Does a stack of three dielectric layers reflect at every angle up to 90°?

An infinite stack of period 1 has thicknesses d = 0.3, 0.2 and 0.5 and permittivities ε = 5, 2.5 and 16. Let ν be the period over the vacuum wavelength, and λ = (2πν)². Light that has angle θ in vacuum obeys −(p u′)′ = λ w u, with p = 1 and w = ε − sin²θ for TE waves, or p = 1/ε and w = 1 − sin²θ/ε for TM waves. The first gap runs from ν₁ to ν₂. Is any frequency in it for both polarizations and all θ ≤ 90°?

Bounds are rounded outwards (lower ones down, upper ones up). Percentages come from the printed numbers.

As θ grows w falls, so by min–max every edge rises, and only ν₂ at 0° and ν₁ at 90° matter. At 0° the two polarizations have the same bands, so start there with TE. The edges are the two lowest antiperiodic eigenvalues λⱼ = 1/xⱼ, and by Hadamard's theorem the period's transfer matrix has (2 + tr T)/4 = Π(1 − λxⱼ). A layer with r = d/p, m = wd and φ² = λrm multiplies (u, pu′) by [[cos φ, r sin φ/φ], [−λm sin φ/φ, cos φ]]. The running product T is a power series with exact rational coefficients, shown here cut short and rounded:

through layer | r | m | T₁₁ | T₁₂ | T₂₁ | T₂₂
1 | 0.3 | 1.5 | 1 − 0.225λ + 0.0084375λ² | 0.3 − 0.0225λ | −1.5λ + 0.1125λ² | 1 − 0.225λ + 0.0084375λ²
2 | 0.2 | 0.5 | 1 − 0.575λ + 0.047604λ² | 0.5 − 0.085833λ | −2λ + 0.30833λ² | 1 − 0.425λ + 0.033854λ²
3 | 0.5 | 8 | 1 − 3.575λ + 2.6851λ² | 1 − 1.6317λ | −10λ + 14.242λ² | 1 − 6.425λ + 4.9039λ²

The full, unrounded product has
(2 + tr T)/4 ≈ 1 − 2.5 λ + 1.89724 λ² − 0.569593 λ³ + 0.0913045 λ⁴ − 0.00908773 λ⁵ + …

The xⱼ are the Green's operator's eigenvalues, all positive, and Newton's identities give its traces sₙ = Σ xⱼⁿ:
s₁ = Σr Σm/4 = 1×10/4 = 2.5
s₂ ≈ 2.5 s₁ − 1.89724 × 2 ≈ 2.45552
s₃ ≈ 2.5 s₂ − 1.89724 s₁ + 0.569593 × 3 ≈ 3.10448
s₄ ≈ 2.5 s₃ − 1.89724 s₂ + 0.569593 s₁ − 0.0913045 × 4 ≈ 4.16125
s₅ ≈ 2.5 s₄ − 1.89724 s₃ + 0.569593 s₂ − 0.0913045 s₁ + 0.00908773 × 5 ≈ 5.72901

Since x₁ ≤ s₁, ν₁ ≥ 0.100 (Lyapunov, Krein). The ratio sₙ/sₙ₋₁ bounds x₁ from below, being a weighted mean of the xⱼ. Likewise the roots of (s₃ − xs₂)(s₅ − xs₄) = (s₄ − xs₃)² are Ritz values, and bound x₁ and x₂ from below. From these s₂ to s₅, x² − 1.9805x + 0.80932 ≈ 0, so x₁ ≥ 1.4041 and x₂ ≥ 0.576. Each leaves less of s₅ for the other: x₁⁵ + x₂⁵ ≤ s₅, with x₂ ≤ x₁, gives x₁ ≤ 1.4147 and x₂ ≤ 0.771. The exact traces confirm all four. Without rounding, in terms of ν = 1/(2π√x), and ending at other traces, against a true gap of about 0.061619 (uncertified, from the roots of 2 + tr T):

last trace | ν₁ | ν₂ | share of the gap proved
1 | ≥ 0.100 | ≥ 0.142 | none
2 | [0.127, 0.161] | ≥ 0.151 | none
3 | [0.1317, 0.1416] | ≥ 0.157 | 25.0%
4 | [0.1331, 0.1366] | [0.164, 0.321] | 44.5%
5 | [0.13381, 0.13432] | [0.181, 0.210] | 75.8%
6 | [0.133950, 0.133992] | [0.1922, 0.1976] | 94.5%
7 | [0.1339630, 0.1339661] | [0.19501, 0.19589] | 99.1%
8 | [0.1339639, 0.1339643] | [0.19549, 0.19563] | 99.8%
9 | [0.1339640, 0.1339641] | [0.195568, 0.195591] | 99.98%

For TM at 90°:

through layer | r | m | T₁₁ | T₁₂ | T₂₁ | T₂₂
1 | 1.5 | 0.24 | 1 − 0.18λ + 0.0054λ² | 1.5 − 0.09λ | −0.24λ + 0.0144λ² | 1 − 0.18λ + 0.0054λ²
2 | 0.5 | 0.12 | 1 − 0.33λ + 0.01935λ² | 2 − 0.23λ | −0.36λ + 0.0444λ² | 1 − 0.39λ + 0.02355λ²
3 | 8 | 0.46875 | 1 − 5.085λ + 3.3792λ² | 10 − 12.1λ | −0.82875λ + 1.1671λ² | 1 − 3.2025λ + 2.0345λ²

The full, unrounded product has
(2 + tr T)/4 ≈ 1 − 2.071875 λ + 1.35343 λ² − 0.350787 λ³ + 0.0486143 λ⁴ − 0.00418810 λ⁵ + …

s₁ = Σr Σm/4 = 10×0.82875/4 = 2.071875
s₂ ≈ 2.071875 s₁ − 1.35343 × 2 ≈ 1.58581
s₃ ≈ 2.071875 s₂ − 1.35343 s₁ + 0.350787 × 3 ≈ 1.53382
s₄ ≈ 2.071875 s₃ − 1.35343 s₂ + 0.350787 s₁ − 0.0486143 × 4 ≈ 1.56393
s₅ ≈ 2.071875 s₄ − 1.35343 s₃ + 0.350787 s₂ − 0.0486143 s₁ + 0.00418810 × 5 ≈ 1.64085

From these s₂ to s₅, x² − 1.5945x + 0.55605 ≈ 0, so x₁ ≥ 1.0793 and x₂ ≥ 0.515. Then x₁ ≤ 1.0992 and x₂ ≤ 0.707. The exact traces confirm all four. Without rounding, in terms of ν = 1/(2π√x), and ending at other traces, against a true gap of about 0.05118:

last trace | ν₁ | ν₂ | share of the gap proved
1 | ≥ 0.110 | ≥ 0.156 | none
2 | [0.141, 0.182] | ≥ 0.168 | none
3 | [0.148, 0.162] | ≥ 0.171 | 17.6%
4 | [0.1505, 0.1567] | [0.176, 0.369] | 37.7%
5 | [0.1518, 0.1532] | [0.189, 0.222] | 69.9%
6 | [0.15223, 0.15237] | [0.2000, 0.2059] | 93.1%
7 | [0.152276, 0.152289] | [0.20293, 0.20380] | 98.9%
8 | [0.1522807, 0.1522817] | [0.20338, 0.20352] | 99.8%
9 | [0.1522810, 0.1522812] | [0.203453, 0.203472] | 99.98%

So ν₁ at 90° lies in [0.1522810, 0.1522812] for TM, and nine traces likewise put it in [0.13899, 0.13900] for TE, against [0.195568, 0.195591] for ν₂ at 0°. Hence 0.1522812 < ν < 0.195568 is in the gap throughout, which is 70% of the gap proved at 0°.